Moment hierarchy for the spin-5/2 Heisenberg model on a modulated star lattice, J = (0.5, 1, 0.2, 0.5)

Spins 5/2 sit on an infinite star lattice with a periodic pattern of couplings. Its 2D cell has six sites (A1 to A4, B1, B2), and A4(−1,0) is A4 shifted by (−1,0) cells. Each cell's nine bonds form four symmetry classes:
class 1, J₁ = 0.5: A1–A3, A2–A4 (making dimers)
class 2, J₂ = 1: A1–B1, A2–B2, A3–B1, A4–B2 (making three-site paths)
class 3, J₃ = 0.2: A1–A2, A3–A4(−1,0) (making dimers)
class 4, J₄ = 0.5: B1–B2(0,−1) (making dimers)
H = Σ J Sᵢ·Sⱼ counts each bond once, with ħ = 1. Bound the ground-state energy per site, e.

Bounds and proved ranges are rounded outwards (lower ends down, upper ends up), and a tiny safety margin can shift even round values. Gaps and percentages come from the printed numbers.

Let c₁, c₂, c₃, c₄ be the means of ⟨S·S⟩ over each class. Then e = (1/6)c₁ + (2/3)c₂ + (1/15)c₃ + (1/12)c₄. Adding angular momenta shows c₂ + c₃ ≥ −15 on a two-arm star (A1, A2, B1), 2c₂ ≥ −15 on a two-arm star (B1, A1, A3), 2c₂ + c₄ ≥ −85/4 on a three-arm star (B1, A1, A3, B2(0,−1)) and c₁ + 2c₂ ≥ −51/4 on a triangle (A1, A3, B1). Multiplying by 1/15, 0.05, 1/12 and 1/6 and summing gives e ≥ −5.6459.

Any state bounds e from above. These repeat a unit along the given cell vectors, perhaps with commuting or disjoint gates on top, so that interval arithmetic can evaluate them on the infinite lattice.
optimized unit | repeated by | e ≤
six unentangled spins | (1,0) (0,1) | −4.0625 + 10⁻⁶
six spins with 9 commuting gates exp(−iθSᶻSᶻ), one a bond, in local axes | (1,0) (0,1) | −4.5849
two 6-site clusters | (1,0) (1,−2) | −4.6949
one 6-site cluster joined by two 2-site gates | (1,0) (0,1) | −4.7497

The matrix ⟨P†Q⟩ over any list of operators is positive semidefinite in every state. A ground state averaged over symmetries keeps its energy, so entries can be equated under translations and 4 point operations, and many vanish or coincide by spin symmetries and time reversal. Optimizing over the remaining entries, or moments, is a semidefinite program, whose dual certificate is verified in interval arithmetic. Lists are centred on A1 and B1, with 1 included, and reach is the sum of an operator's sites' distances from the centre, in bonds. For example, with A1, A3, B1 as sites 0 to 2, the matrix's real part, summed over components, includes
P \ Q | S₀ | S₁ | S₂ | iS₀×S₁ | iS₀×S₂
S₀ | 35/4 | c₁ | c₂ | −c₁ | −c₂
S₁ | c₁ | 35/4 | c₂ | c₁ | 0
S₂ | c₂ | c₂ | 35/4 | 0 | c₂
iS₀×S₁ | −c₁ | c₁ | 0 | 1225/16 − c₁ − ⟨(S₀·S₁)²⟩ | (35/4)c₂ − Re⟨(S₀·S₁)(S₀·S₂)⟩
iS₀×S₂ | −c₂ | 0 | c₂ | (35/4)c₂ − Re⟨(S₀·S₁)(S₀·S₂)⟩ | 1225/16 − c₂ − ⟨(S₀·S₂)²⟩

rung | operators added (how many at each centre) | moments | e ≥ | relative gap to −4.7497 | uncertified c₁, c₂, c₃, c₄ | seconds
1 | Sᵢ to reach 1 (4+4) | 7 | −5.6876 | 20% | 8.71, −8.74, −8.75, −8.75 | <0.1
2 | Sᵢ to reach 6 (48+48) | 159 | −5.6876 | 20% | 8.71, −8.74, −8.75, −8.75 | <0.1
3 | Sᵢ·Sⱼ on bonds to reach 6 (17+17) | 229 | −5.6876 | 20% | 8.73, −8.75, −8.75, −8.75 | 0.1
4 | Sᵢ×Sⱼ on bonds to reach 7 (25+25) | 447 | −4.8328 | 1.7% | 4.30, −6.90, −7.12, −5.73 | 0.2
5 | rank-2 SᵢSⱼ on bonds to reach 6 (17+17) | 447 | −4.8328 | 1.7% | 4.30, −6.90, −7.12, −5.73 | 0.2
6 | products of spins two steps apart to reach 3 (24+24) | 748 | −4.8232 | 1.5% | 4.31, −6.90, −7.08, −5.66 | 0.6
7 | three-spin products to reach 3 (28+28) | 1360 | −4.8040 | 1.1% | 4.72, −6.98, −6.96, −5.68 | 2
8 | Sᵢ to reach 8 (81+81); Sᵢ·Sⱼ on bonds to reach 10 (43+43); Sᵢ×Sⱼ on bonds to reach 10 (43+43); rank-2 SᵢSⱼ on bonds to reach 10 (43+43); products of spins two steps apart to reach 7 (84+84); three-spin products to reach 7 (72+72) | 4453 | −4.7980 | 1.0% | 4.81, −7.00, −6.91, −5.67 | 35
Rank 2 is the symmetric traceless part of the tensor product, and pairs two steps apart get all three products. Three-spin products live on connected triples, as Sᵢ(Sⱼ·Sₖ) and Sᵢ·(Sⱼ×Sₖ). The levels of a bond require −c₁ ≥ −6.25, but rungs 1, 2 and 3 have −8.71, −8.71 and −8.73. Rung 4 has −4.30.

Starting from rung 7's −4.8040, each group of operators is either dropped or extended by one shell, and the extensions' gains were used to choose rung 8:
operators | e ≥ if dropped | next reach (how many) | moments | e ≥ if extended
Sᵢ | −4.8274 | 7 (63+63) | 1599 | −4.8037
Sᵢ·Sⱼ on bonds | −4.8097 | 7 (25+25) | 1445 | −4.8039
Sᵢ×Sⱼ on bonds | −4.8378 | 8 (27+27) | 1402 | −4.8039
rank-2 SᵢSⱼ on bonds | −4.8040 | 7 (25+25) | 1445 | −4.8040
products of spins two steps apart | −4.8095 | 4 (42+42) | 1564 | −4.8027
three-spin products | −4.8232 | 4 (36+36) | 1486 | −4.8033
Dropping Sᵢ×Sⱼ on bonds costs most, 0.0338 or 62% of that rung's gap. Of the extensions that were run, that of products of spins two steps apart gains most, 0.0013 or 2.4% of that rung's gap.

Rung 8 raises the −5.6459 worked out above to −4.7980, with a separate certificate that isn't printed. So −4.7980 ≤ e ≤ −4.7497, which is 0.6872 to 0.7355 below the unentangled state's −4.0625. Minimizing and maximizing a mean under rung 7 and e ≤ −4.7497 bounds it too.
symmetry-averaged mean | rung 8, uncertified | best trial state | proved range
c₁ | 4.806 | 5.866 | 1.622 to 6.235 (valid, but the solve stopped short)
c₂ | −6.998 | −7.226 | −7.427 to −6.109
c₃ | −6.914 | −6.554 | not run
c₄ | −5.673 | −5.675 | −6.717 to −4.191
S·S on A1–A4 (2 steps) | −3.926 | not run | −6.033 to −0.433 (valid, but the solve stopped short)
S·S on A1–B2 (2 steps) | 4.985 | not run | 3.167 to 5.837
S·S on A1–A3(1,0) (3 steps) | 3.755 | not run | −1.998 to 5.999
S·S on A1–A4(0,−1) (3 steps) | −5.175 | not run | not run
S·S on A1–A3(0,1) (4 steps) | 4.587 | not run | not run

At other values of J₁, rung 7 and a state with commuting gates, its repeating unit and angles chosen afresh for each row, give these bounds, beside the rung's uncertified means:
J₁ | e ≥ | e ≤ | relative gap | c₁ | c₂ | c₃ | c₄ | S·S on A1–A4
−0.1 | −6.0000 | −5.8243 | 3.0% | 6.19 | −7.36 | −6.21 | −5.70 | −5.66
0.1 | −5.5883 | −5.4099 | 3.3% | 6.15 | −7.34 | −6.33 | −5.70 | −5.58
0.3 | −5.1818 | −4.9964 | 3.7% | 6.01 | −7.31 | −6.54 | −5.69 | −5.36
0.7 | −4.6839 | −4.3775 | 7.0% | −0.79 | −5.38 | −6.36 | −5.89 | 0.32
0.9 | −4.8415 | −4.4884 | 7.9% | −3.60 | −4.29 | −5.73 | −6.20 | 2.14
1.3 | −5.5106 | −5.0765 | 8.6% | −6.04 | −2.99 | −4.94 | −6.82 | 3.23